Bottom of the lowest band, from local energies, in a body-centred cubic lattice with space group Im3̄m

A particle in the infinite continuum has H = −∇² + V, where

V = −5 C₁
C₁ = cos 2x cos y cos z + cyclic

Lengths are in units of a/2π and energies of (2πħ/a)²/2m, for a cube of side a. Reciprocal vectors G = (h, j, l) have integer entries with h + j + l even, and |G|² = h² + j² + l². Bound the least energy E₀, which is measured from V's mean. “+ cyclic” adds the two images, under x → y → z → x, of all the terms before it in its sum.

Bounds are rounded outwards (lower ones down, upper ones up). Percentages come from the printed numbers.

Term by term, V ≥ v = −(5×3) = −15. To improve on E₀ ≥ −15, write H = (∇ + ∇S)†·(∇ + ∇S) + ε, with S real and periodic. Here ε = V + ∇²S − |∇S|² is the local energy of exp(−S). The first term is nonnegative and annihilates exp(−S), so min ε ≤ E₀ ≤ max ε (Barta).

Build S from C₁. Each symmetrized wave C below has −∇²C = tC, so its coefficient in ∇Cᵢ·∇Cⱼ is that in CᵢCⱼ times (tᵢ + tⱼ − t)/2.

wave | t | size at most
C₁ | 6 | 3
C₂ = cos(x + y) + cos(x − y) + cyclic | 2 | 6
C₃ = cos 2x + cos 2y + cos 2z | 4 | 3
C₄ = cos(2x + 2y) + cos(2x − 2y) + cyclic | 8 | 6
C₅ = cos 3x cos y + cos 3x cos z + cyclic | 10 | 6
C₆ = cos 3x cos 2y cos z + cos 3x cos y cos 2z + cyclic | 14 | 6
C₇ = cos 4x + cos 4y + cos 4z | 16 | 3
C₈ = cos(3x + 3y) + cos(3x − 3y) + cyclic | 18 | 6
C₉ = cos 4x cos 2y + cos 4x cos 2z + cyclic | 20 | 6
C₁₀ = cos 3x cos 3y cos 2z + cyclic | 22 | 3
C₁₁ = cos 4x cos 2y cos 2z + cyclic | 24 | 3

C₁² = 3/8 + (1/8) C₂ + (1/4) C₃ + (1/4) C₁ + (1/16) C₄ + (1/4) C₅ + (1/4) C₆ + (1/8) C₇ + (1/8) C₈ + (1/8) C₉ + (1/4) C₁₀ + (1/8) C₁₁, so |∇C₁|² = 9/4 + (5/8) C₂ + C₃ + (3/4) C₁ + (1/8) C₄ + (1/4) C₅ − (1/4) C₆ − (1/4) C₇ − (3/8) C₈ − (1/2) C₉ − (5/4) C₁₀ − (3/4) C₁₁

For S = s₁C₁, ε has mean −2.25 s₁², and its terms include C₁ times −5 − 6 s₁ − 0.75 s₁².

The coefficient −5/6 would make ∇²S cancel V. Tuned for a term-by-term estimate, S = −0.33 C₁ gives
ε = −0.245025 − 3.101675 C₁ − 0.0680625 C₂ − 0.1089 C₃ − 0.0136125 C₄ − 0.027225 C₅ + 0.027225 C₆ + 0.027225 C₇ + 0.0408375 C₈ + 0.05445 C₉ + 0.136125 C₁₀ + 0.081675 C₁₁.
The waves add up to at most 11.756 in size, so E₀ ≥ −12.01.

Tuned for the true minimum, S = −0.56 C₁ gives
ε = −0.7056 − 1.8752 C₁ − 0.196 C₂ − 0.3136 C₃ − 0.0392 C₄ − 0.0784 C₅ + 0.0784 C₆ + 0.0784 C₇ + 0.1176 C₈ + 0.1568 C₉ + 0.392 C₁₀ + 0.2352 C₁₁.
Subdivision proves −6.14 ≤ ε ≤ 2.5 everywhere.

Since min ε is concave in S, it can be maximized numerically, and then proved by subdivision. The listed waves join S in order of their terms' sizes in the last ε above. The shortfall is measured from the upper end of −4.641 ≤ E₀ ≤ −4.640, which Ritz's method and a Schur complement give in 838 fully symmetric functions (the ground state is positive, so it has that symmetry).

waves in S | rounded coefficient of C₁ | E₀ ≥ | relative shortfall | time
C₁ | −0.56 | −6.14 | 32% | 0.2 s
+ C₂, C₁₀ | −0.34 | −5.11 | 10% | 3.6 s
+ C₃, C₈, C₉ | −0.32 | −4.93 | 6.3% | 0.7 s

Second-order perturbation theory gives −5²×(3/8)/6 ≈ −1.563, which is provably too high, by about 66% of |E₀|.

Scale V by λ, and compare the first row's bound and relative shortfall with those of the Schur complement on the 4 functions of least t, which lowers λV among the rest to a floor proved afresh for each λ. Barta's bounds use the unrounded coefficients.

λ | E₀ at most | floor of λV | rounded coefficient in S | Barta | Schur
0.25 | −0.1093 | −3.75 | −0.21 | −0.539 (393%) | −0.1108 (1.4%)
1 | −4.640 | −15 | −0.56 | −6.14 (32%) | −8.76 (89%)
4 | −37.9 | −60 | −1.2 | −39.6 (4.5%) | −58.7 (55%)
16 | −194.6 | −240 | −2.5 | −196.4 (0.92%) | −264 (36%)

Barta's bound is the higher only at λ = 1, 4 and 16.